Testing whether energies add for a linear rotor in an axial field

(a) A linear rotor has H = L² + V with V = 16 cos²θ − cos⁴θ, in units of its rotational constant. E₀ is its lowest energy. The ground state has no node, so work among functions of θ alone. Here ∇²ψ = ψ″ + ψ′ cot θ, with weight sin θ. With c = cos θ ∈ [−1, 1], V = 16c² − c⁴. Let e₁ and e₂ be the corresponding energies with V replaced by V₁ = −c⁴ and by V₂ = 16c². Prove or refute the claim E₀ ≥ e₁ + e₂.
(b) As in (a), with V = 16 cos²θ − 2 cos⁴θ (which becomes 16c² − 2c⁴) and V₁ = −2c⁴.
(c) As in (a), with V = 16 cos²θ − 10 cos⁴θ (which becomes 16c² − 10c⁴) and V₁ = −10c⁴.

Bounds are rounded outwards (lower ones down, upper ones up). Percentages and bounds on e₁ + e₂ come from the rounded numbers as printed.

(a) Adding the two Hamiltonians counts the kinetic energy twice, so the claim is not automatic. For real W(θ), integrating ‖ψ′ + Wψ‖² by parts gives H = A†A + U, with A = d/dθ + W and U = V + div W − W², where div W = W′ + W cot θ. As A†A ≥ 0, H ≥ inf U, and a number lies under U if the difference can be written with no negative term.

For V₁. Take ψ = 1 + c²/4, so that ψ′ = −(c/2) sin θ. Averaging over the normalized measure, ⟨cⁿ⁺²⟩/⟨cⁿ⟩ = (n + 1)/(n + 3) and odd moments vanish, so ⟨c²⟩ = 1/3, ⟨c⁴⟩ = 1/5, ⟨c⁶⟩ = 1/7 and ⟨c⁸⟩ = 1/9. Then
  norm = ⟨c⁴/16 + c²/2 + 1⟩ = 1/80 + 1/6 + 1 = 283/240
  kinetic = ⟨−c⁴/4 + c²/4⟩ = −1/20 + 1/12 = 1/30
  potential = ⟨−c⁸/16 − c⁶/2 − c⁴⟩ = −1/144 − 1/14 − 1/5 = −1403/5040
and e₁ ≤ (1/30 − 1403/5040)/(283/240) = −1235/5943 < −0.207.

For V₂. Take ψ = 1 − 5c²/3 + 5c⁴/6, so that ψ′ = (10c/3 − 10c³/3) sin θ. Averaging over the normalized measure, ⟨cⁿ⁺²⟩/⟨cⁿ⟩ = (n + 1)/(n + 3) and odd moments vanish, so ⟨c²⟩ = 1/3, ⟨c⁴⟩ = 1/5, ⟨c⁶⟩ = 1/7, ⟨c⁸⟩ = 1/9 and ⟨c¹⁰⟩ = 1/11. Then
  norm = ⟨25c⁸/36 − 25c⁶/9 + 40c⁴/9 − 10c²/3 + 1⟩ = 25/324 − 25/63 + 8/9 − 10/9 + 1 = 1039/2268
  kinetic = ⟨−100c⁸/9 + 100c⁶/3 − 100c⁴/3 + 100c²/9⟩ = −100/81 + 100/21 − 20/3 + 100/27 = 320/567
  potential = ⟨100c¹⁰/9 − 400c⁸/9 + 640c⁶/9 − 160c⁴/3 + 16c²⟩ = 100/99 − 400/81 + 640/63 − 32/3 + 16/3 = 5596/6237
and e₂ ≤ (320/567 + 5596/6237)/(1039/2268) = 36464/11429 < 3.191.

For V. With W = (bc³ + ac) sin θ, U = b²c⁸ + (2ab − b²)c⁶ + (a² − 2ab + 5b − 1)c⁴ + (−a² + 3a − 3b + 16)c² − a, and inf U is largest near a = −3.08 and b = −1.10. For W = (−13c³/12 − 37c/12) sin θ,
  div W = −65c⁴/12 − 6c² + 37/12 and W² = −169c⁸/144 − 793c⁶/144 − 407c⁴/144 + 1369c²/144
  U = 169c⁸/144 + 793c⁶/144 − 517c⁴/144 + 71c²/144 + 37/12
  U − 8891/2916 = (c² − 1/3)²(169c⁴/144 + 2717c²/432 + 25/81) + 53c⁴/324 ≥ 0
so E₀ ≥ 8891/2916 > 3.049.

So e₁ + e₂ ≤ 2.984 < 3.049 ≤ E₀, and the claim is true here. Numerically (uncertified) e₁ ≈ −0.2117, e₂ ≈ 3.1721 and E₀ ≈ 3.1280, so the sum is off by 5.4% of the zero-point energy.

(b) For V₁. Take ψ = 1 + c²/2, so that ψ′ = −c sin θ. Averaging over the normalized measure, ⟨cⁿ⁺²⟩/⟨cⁿ⟩ = (n + 1)/(n + 3) and odd moments vanish, so ⟨c²⟩ = 1/3, ⟨c⁴⟩ = 1/5, ⟨c⁶⟩ = 1/7 and ⟨c⁸⟩ = 1/9. Then
  norm = ⟨c⁴/4 + c² + 1⟩ = 1/20 + 1/3 + 1 = 83/60
  kinetic = ⟨−c⁴ + c²⟩ = −1/5 + 1/3 = 2/15
  potential = ⟨−c⁸/2 − 2c⁶ − 2c⁴⟩ = −1/18 − 2/7 − 2/5 = −467/630
and e₁ ≤ (2/15 − 467/630)/(83/60) = −766/1743 < −0.43.

For V₂. Take ψ = 1 − 7c²/5 + 3c⁴/5, so that ψ′ = (14c/5 − 12c³/5) sin θ. Averaging over the normalized measure, ⟨cⁿ⁺²⟩/⟨cⁿ⟩ = (n + 1)/(n + 3) and odd moments vanish, so ⟨c²⟩ = 1/3, ⟨c⁴⟩ = 1/5, ⟨c⁶⟩ = 1/7, ⟨c⁸⟩ = 1/9 and ⟨c¹⁰⟩ = 1/11. Then
  norm = ⟨9c⁸/25 − 42c⁶/25 + 79c⁴/25 − 14c²/5 + 1⟩ = 1/25 − 6/25 + 79/125 − 14/15 + 1 = 187/375
  kinetic = ⟨−144c⁸/25 + 96c⁶/5 − 532c⁴/25 + 196c²/25⟩ = −16/25 + 96/35 − 532/125 + 196/75 = 1208/2625
  potential = ⟨144c¹⁰/25 − 672c⁸/25 + 1264c⁶/25 − 224c⁴/5 + 16c²⟩ = 144/275 − 224/75 + 1264/175 − 224/25 + 16/3 = 6544/5775
and e₂ ≤ (1208/2625 + 6544/5775)/(187/375) = 46008/14399 < 3.20.

For V. With W = ac sin θ, U = (a² − 2)c⁴ + (−a² + 3a + 16)c² − a, and inf U is largest near a = −2.96. For W = −3c sin θ,
  div W = 3 − 9c² and W² = 9c² − 9c⁴
  U = 7c⁴ − 2c² + 3
  U − 20/7 = 7c⁴ − 2c² + 1/7 = 7(c² − 1/7)² ≥ 0
so E₀ ≥ 20/7 > 2.85.

So e₁ + e₂ ≤ 2.77 < 2.85 ≤ E₀, and the claim is true here. Numerically (uncertified) e₁ ≈ −0.449, e₂ ≈ 3.172 and E₀ ≈ 3.082, so the sum is off by 12% of the zero-point energy.

(c) For V₁. Take ψ = 1 + 4c², so that ψ′ = −8c sin θ. Averaging over the normalized measure, ⟨cⁿ⁺²⟩/⟨cⁿ⟩ = (n + 1)/(n + 3) and odd moments vanish, so ⟨c²⟩ = 1/3, ⟨c⁴⟩ = 1/5, ⟨c⁶⟩ = 1/7 and ⟨c⁸⟩ = 1/9. Then
  norm = ⟨16c⁴ + 8c² + 1⟩ = 16/5 + 8/3 + 1 = 103/15
  kinetic = ⟨−64c⁴ + 64c²⟩ = −64/5 + 64/3 = 128/15
  potential = ⟨−160c⁸ − 80c⁶ − 10c⁴⟩ = −160/9 − 80/7 − 2 = −1966/63
and e₁ ≤ (128/15 − 1966/63)/(103/15) = −7142/2163 < −3.30.

For V₂. Take ψ = 1 − c², so that ψ′ = 2c sin θ. Averaging over the normalized measure, ⟨cⁿ⁺²⟩/⟨cⁿ⟩ = (n + 1)/(n + 3) and odd moments vanish, so ⟨c²⟩ = 1/3, ⟨c⁴⟩ = 1/5 and ⟨c⁶⟩ = 1/7. Then
  norm = ⟨c⁴ − 2c² + 1⟩ = 1/5 − 2/3 + 1 = 8/15
  kinetic = ⟨−4c⁴ + 4c²⟩ = −4/5 + 4/3 = 8/15
  potential = ⟨16c⁶ − 32c⁴ + 16c²⟩ = 16/7 − 32/5 + 16/3 = 128/105
and e₂ ≤ (8/15 + 128/105)/(8/15) = 23/7 < 3.29.

For V. With W = ac sin θ, U = (a² − 10)c⁴ + (−a² + 3a + 16)c² − a, and inf U is largest near a = −2.00. For W = −2c sin θ,
  div W = 2 − 6c² and W² = 4c² − 4c⁴
  U = −6c⁴ + 6c² + 2
  U − 2 = 6c² − 6c⁴ = 6c²(1 − c²) ≥ 0
so E₀ ≥ 2.

So e₁ + e₂ ≤ −0.01 < 2.00 ≤ E₀, and the claim is true here. Numerically (uncertified) e₁ ≈ −3.494, e₂ ≈ 3.172 and E₀ ≈ 2.610, so the sum is off by 112% of the zero-point energy.